Forces and potentials from energy bounds for ¹Σ⁺ and ³Σ⁺ in LiHeH₂⁵⁺ (line with spacings R, 2R and R, R = 1.25 bohr)

Two electrons move in the continuum around fixed nuclei: He, H(1), Li and H(2) lie on a line in that order, with spacings R, 2R and R, where R = 1.25. In atomic units Ĥ = h₁ + h₂ + 1/r₁₂, with h = −∇²/2 − 2/r_He − 1/r_H(1) − 3/r_Li − 1/r_H(2). Energies omit the nuclear repulsion, 2/1.25 + 3/1.25 + 3/2.5 + 1/3.75 + 6/3.75 + 2/5 ≈ 7.467. The point group is C∞v, of whose rotations about the z axis only multiples of 45° are used to sort the states. In each of the sectors ¹Σ⁺ (totally symmetric) and ³Σ⁺, the levels are E₀ ≤ E₁ ≤ …, with each multiplet counted once. What does an enclosure of E₀ prove about the exact state?

Bounds are rounded outwards (lower ones and ρ down, upper ones up), and the factor 2λ + 2c − s is rounded up. Relative widths come from the printed numbers.

Certified lower bounds on the levels of h include −6.251 (1σ), −3.916 (2σ), −3.077 (3σ) and −2.849 (4σ). Their sums bound the levels of Ĥ, as the repulsion is positive. Bazley's projection, 1/r₁₂ ≥ (Q r₁₂ Q)⁻¹ with Q spanned by the pairs of 26 orbitals, restores part of it:

sector | some low configurations without repulsion | Bazley's E₀ ≥ | Bazley's E₁ ≥
¹Σ⁺ | (1σ)² −12.502, 1σ 2σ −10.167, 1σ 3σ −9.328 | −10.932 | −9.875
³Σ⁺ | 1σ 2σ −10.167, 1σ 3σ −9.328, 1σ 4σ −9.100 | −9.876 | −8.748

A normalized ψ of K correlated Gaussians has λ = ⟨Ĥ⟩ and r = (Ĥ − λ)ψ. Even with half its kinetic energy, h is certified to stay above −13. So with T the electrons' kinetic energy and any s > 0, Ĥ + c ≥ (T + s)/2 for c = 26 + s/2. Given ρ ≤ E₁ and μ ≥ ⟨r|(Ĥ + c)⁻¹|r⟩, the weighted Temple inequality bounds λ − E₀ by ε = μ(ρ + c)/(ρ − λ). Where Bazley's bound on E₀ is closer, ε is the distance to that. The part χ of ψ orthogonal to the exact state lies above ρ and has ⟨χ|Ĥ − E₀|χ⟩ ≤ ε, so ‖χ‖² ≤ b = ε/(ρ − λ) and ⟨χ|T|χ⟩ ≤ τ = 2ε + (2λ + 2c − s)b. By hydrogen's inequality ⟨χ|1/r|χ⟩ ≤ ‖χ‖‖∇χ‖, its 1/r₁₂ is at most √(bτ), and its Σ1/r over both electrons twice that. For an operator A ≥ 0, √⟨A⟩ obeys the triangle inequality, so the exact mean lies between the two values (√⟨ψ|A|ψ⟩ ± √⟨χ|A|χ⟩)², once the larger is divided by 1 − b. Each step is rounded outwards, with μ covering the rounding of λ, and each ± has one more unit in its last digit for the rounding of the root before it.

¹Σ⁺ has ρ = −9.875, s = 5 and c = 28.5. Some smaller bases give:

K | λ | μ | ε | b | τ | √(T in ψ) ± √τ | exact T
32 | −10.7581 | 0.000855 | 0.0181 | 0.0205 | 0.662 | 2.700 ± 0.815 | [3.5, 12.7]
64 | −10.75852 | 9.32×10⁻⁵ | 0.00197 | 0.00223 | 0.0720 | 2.700 ± 0.270 | [5.9, 8.9]
128 | −10.758562 | 8.21×10⁻⁶ | 0.000174 | 0.000197 | 0.00636 | 2.7001 ± 0.0799 | [6.86, 7.73]

At K = 256 (60 s), λ = −10.7585654 and μ = 1.02×10⁻⁶. Rounding up, ε = 0.0000216, b = 0.0000216/0.8835654 = 2.45×10⁻⁵, τ = 2·0.0000216 + 30.49·2.45×10⁻⁵ = 0.000791 and √(bτ) = 0.000140.

A | mean in ψ | its root ± √(bound in χ) | exact mean | relative width
T | 7.29028 | 2.7001 ± 0.0283 | [7.13, 7.45] | 4.4%
1/r₁₂ | 1.56647 | 1.2516 ± 0.0120 | [1.536, 1.597] | 3.9%
Σ1/r_He | 0.53021 | 0.7282 ± 0.0169 | [0.505, 0.556] | 9.6%
Σ1/r_H(1) | 0.79388 | 0.8910 ± 0.0169 | [0.764, 0.825] | 7.7%
Σ1/r_Li | 5.36865 | 2.3170 ± 0.0169 | [5.29, 5.45] | 3.0%
Σ1/r_H(2) | 1.65506 | 1.2865 ± 0.0169 | [1.611, 1.699] | 5.3%

³Σ⁺ has ρ = −8.748, s = 5 and c = 28.5. Some smaller bases give:

K | λ | μ | ε | b | τ | √(T in ψ) ± √τ | exact T
32 | −9.8565 | 0.00280 | 0.0195 | 0.0176 | 0.608 | 2.532 ± 0.781 | [3.0, 11.2]
64 | −9.85765 | 0.000333 | 0.00593 | 0.00535 | 0.185 | 2.532 ± 0.432 | [4.4, 8.9]
128 | −9.857778 | 2.93×10⁻⁵ | 0.000522 | 0.000471 | 0.0163 | 2.532 ± 0.129 | [5.7, 7.1]

At K = 256 (59 s), λ = −9.8577882 and μ = 3.19×10⁻⁶. Rounding up, ε = 0.0000568, b = 0.0000568/1.1097882 = 5.12×10⁻⁵, τ = 2·0.0000568 + 32.29·5.12×10⁻⁵ = 0.00177 and √(bτ) = 0.000302.

A | mean in ψ | its root ± √(bound in χ) | exact mean | relative width
T | 6.41139 | 2.5321 ± 0.0422 | [6.19, 6.63] | 6.9%
1/r₁₂ | 0.28856 | 0.5372 ± 0.0175 | [0.270, 0.308] | 13%
Σ1/r_He | 2.14506 | 1.4646 ± 0.0247 | [2.07, 2.22] | 7.0%
Σ1/r_H(1) | 1.38116 | 1.1752 ± 0.0247 | [1.32, 1.44] | 8.7%
Σ1/r_Li | 3.28402 | 1.8122 ± 0.0247 | [3.19, 3.38] | 5.8%
Σ1/r_H(2) | 1.03441 | 1.0171 ± 0.0247 | [0.98, 1.09] | 11%

The total energy E is E₀ ∈ [λ − ε, λ] plus the centres' own [7.4666, 7.4667]. The virial theorem gives the force on a uniform stretch, −R dE/dR = E + ⟨T⟩:

state | E | E + ⟨T⟩ | dE/dR | the frame tends to
¹Σ⁺ | [−3.2920, −3.2918] | [3.8380, 4.1582] | [−3.33, −3.07] | expand
³Σ⁺ | [−2.3913, −2.3910] | [3.7987, 4.2390] | [−3.40, −3.03] | expand

The exact means are ordered as follows.
T: ³Σ⁺ < ¹Σ⁺
1/r₁₂: ³Σ⁺ < ¹Σ⁺
Σ1/r_He: ¹Σ⁺ < ³Σ⁺
Σ1/r_H(1): ¹Σ⁺ < ³Σ⁺
Σ1/r_Li: ³Σ⁺ < ¹Σ⁺
Σ1/r_H(2): ³Σ⁺ < ¹Σ⁺